From density inequalities to an energy bound: Bi¹⁴⁺

The bismuth ion Bi¹⁴⁺ has 69 electrons and a fixed nucleus, with H = Σᵢ(−½∇ᵢ² − 83/rᵢ) + W (continuum, nonrelativistic, atomic units), where W sums 1/rᵢⱼ over 2346 pairs. A state with density ρ has kinetic energy T ≥ K∫ρ^(5/3) with K = 2.235 (Lieb–Thirring, with Frank, Hundertmark, Jex and Nam's constant), and ⟨W⟩ ≥ D(ρ) − C∫ρ^(4/3) with C = 1.68 (Lieb–Oxford), where D is the Hartree energy. Use them to bound Bi¹⁴⁺'s lowest energy E.

Bounds are rounded outwards (lower ones down, upper ones up). Gaps and percentages come from the printed numbers.

The Hartree–Fock determinant [Xe] 4f¹⁴ 5d ²D gives E ≤ −20035. It has T = 20035 against K∫ρ^(5/3) = 14882, and a repulsion 357 below its Hartree energy against the allowance C∫ρ^(4/3) = 780 (ρ spherically averaged). So Lieb–Thirring gives away 5153, or 26% of T, and Lieb–Oxford 423.

Without W, Lieb–Thirring gives E ≥ −1.471 × 83² × 69^(1/3) ≥ −41565, where the exact shells give −83²(2/2 + 8/8 + 18/18 + 32/32 + 9/50) ≥ −28797. To keep W, use D(ρ) ≥ ∫Vρ − D(σ), which drops D(ρ − σ) ≥ 0. Here σ is a sum of Gaussians of charges q and radii a, with the potential V = Σq erf(r/a)/r. Then E ≥ 69μ − D(σ) + ∫min[Kρ^(5/3) − Cρ^(4/3) − (83/r − V + μ)ρ], minimized over ρ at each point. With (q, a) = (1.4, 0.0082), (8.1, 0.039), (24.2, 0.13), (34.8, 0.37) and μ = −15, E ≥ −30640. That is still 1843 below the bare shells.

Instead, apply Lieb–Thirring only to a share ε of T, just to tame the concave term, and keep the rest exact. As f(ρ) = εKρ^(5/3) − Cρ^(4/3) ≥ −C²ρ/(4εK), that costs about εT + 69C²/(4εK) = 20035ε + 21.8/ε, which suggests ε ≈ 0.033. The full bound is best at ε = 0.032, which leaves 69 electrons in h = −0.484∇² − 83/r + V − C²/(0.128K), a shift of about 9.87. Then (q, a) = (1.2, 0.01), (5, 0.04), (15.3, 0.11), (33.5, 0.32), (14, 0.71) gives D(σ) ≤ 7344.92 (the unrounded sum of self-energies near 57.4, 249, 849, 1399, 110 and cross terms near 164, 188, 142, 26.7, 737, 586, 111, 1709, 336, 680) and, per electron, the lower bounds 1s² −3065.53, 2s² −529.68, 2p⁶ −510.08, 3s² −140.23, 3p⁶ −131.04, 3d¹⁰ −113.94, 4s² −45.35, 4p⁶ −41.37, 4d¹⁰ −34.07, 4f¹⁴ −24.28, 5s² −22.73, 5p⁶ −21.30, 5d −18.85, so E ≥ −13668.65 − 7344.92 ≥ −21014.

A better line under f is a tangent to its convex envelope g, taken at the local value of σ: f(ρ) ≥ g(σ) + g′(σ)(ρ − σ). For ε = 0.047, g = f above ρ = (C/(2εK))³ = 511, where the determinant has about 19 electrons. Now h = −0.4765∇² − 83/r + V + g′(σ), with (q, a) = (0.15, 0.0053), (1.2, 0.012), (5.6, 0.043), (15.8, 0.12), (32, 0.32), (14.3, 0.71). The tables give its terms at a few radii (adding V's parts as rounded), and then its filled levels beside the unscreened ones.

r | σ | V | g′(σ)
0.01 | 81200 | 15 + 91 + 144 + 148 + 113 + 23 = 534 | 231
0.03 | 9740 | 5 + 40 + 126 + 146 + 113 + 23 = 453 | 32.0
0.1 | 1040 | 1 + 12 + 56 + 120 + 109 + 23 = 321 | −4.72
0.3 | 82 | 0.5 + 4.0 + 18.7 + 52.6 + 86.9 + 21.4 = 184.1 | −6.72
1 | 0.997 | 0.1 + 1.2 + 5.6 + 15.8 + 32.0 + 13.6 = 68.3 | −6.72
3 | under 0.001 | 0.05 + 0.40 + 1.87 + 5.27 + 10.67 + 4.77 = 23.03 | −6.72

subshell | electrons | −83²/(1.906n²) | determinant's orbital energy | level ≥
1s | 2 | −3614 | −3010 | −2950.83
2s | 2 | −904 | −523 | −516.52
2p | 6 | −904 | −504 | −499.60
3s | 2 | −402 | −135 | −135.80
3p | 6 | −402 | −126 | −127.61
3d | 10 | −402 | −109 | −112.29
4s | 2 | −226 | −39.3 | −42.27
4p | 6 | −226 | −35.2 | −38.55
4d | 10 | −226 | −27.5 | −31.57
4f | 14 | −226 | −17.1 | −21.77
5s | 2 | −145 | −14.4 | −19.66
5p | 6 | −145 | −12.6 | −18.28
5d | 1 | −145 | −10.1 | −15.87

With D(σ) ≤ 7374.68 (the unrounded sum of self-energies near 1.69, 47.9, 291, 830, 1277, 115 and cross terms near 15.5, 21.9, 22.3, 16.9, 3.41, 170, 177, 135, 27.3, 783, 626, 127, 1669, 354, 663) and ∫[σg′(σ) − g(σ)] ≤ 263.65, E ≥ −13193.65 − 7374.68 − 263.65 ≥ −20832. Other shares, with σ refitted, give:

ε | constant shift: E ≥ | tangent: E ≥ | gain
0.01 | −22060 | −22057 | 3
0.02 | −21173 | −21132 | 41
0.09 | −21871 | −20978 | 893
0.2 | −24712 | −21594 | 3118

Evaluating each step in the determinant splits the gap (uncertified):

step | constant, ε = 0.032 | tangent, ε = 0.047
Lieb–Oxford | 423 | 423
Lieb–Thirring on εT | 165 | 242
replacing f by a line | 377 | 121
D(ρ − σ) | 1 | 1
the rest (orbital relaxation, mesh and rounding) | 13 | 10

The pointwise, constant and tangent bounds miss the determinant by 53%, 4.9% and 4.0% of its energy. In the last, Lieb–Oxford causes 53% of the gap. The bound −20832 closes 91% of the bare shells' gap. Onsager's smearing, which needs no share of T, gives the best bound, E ≥ −20379. The pointwise, constant and tangent bounds took 0.4, 1 and 6 seconds, but the constant one started from the σ of Onsager's bound, which took 5.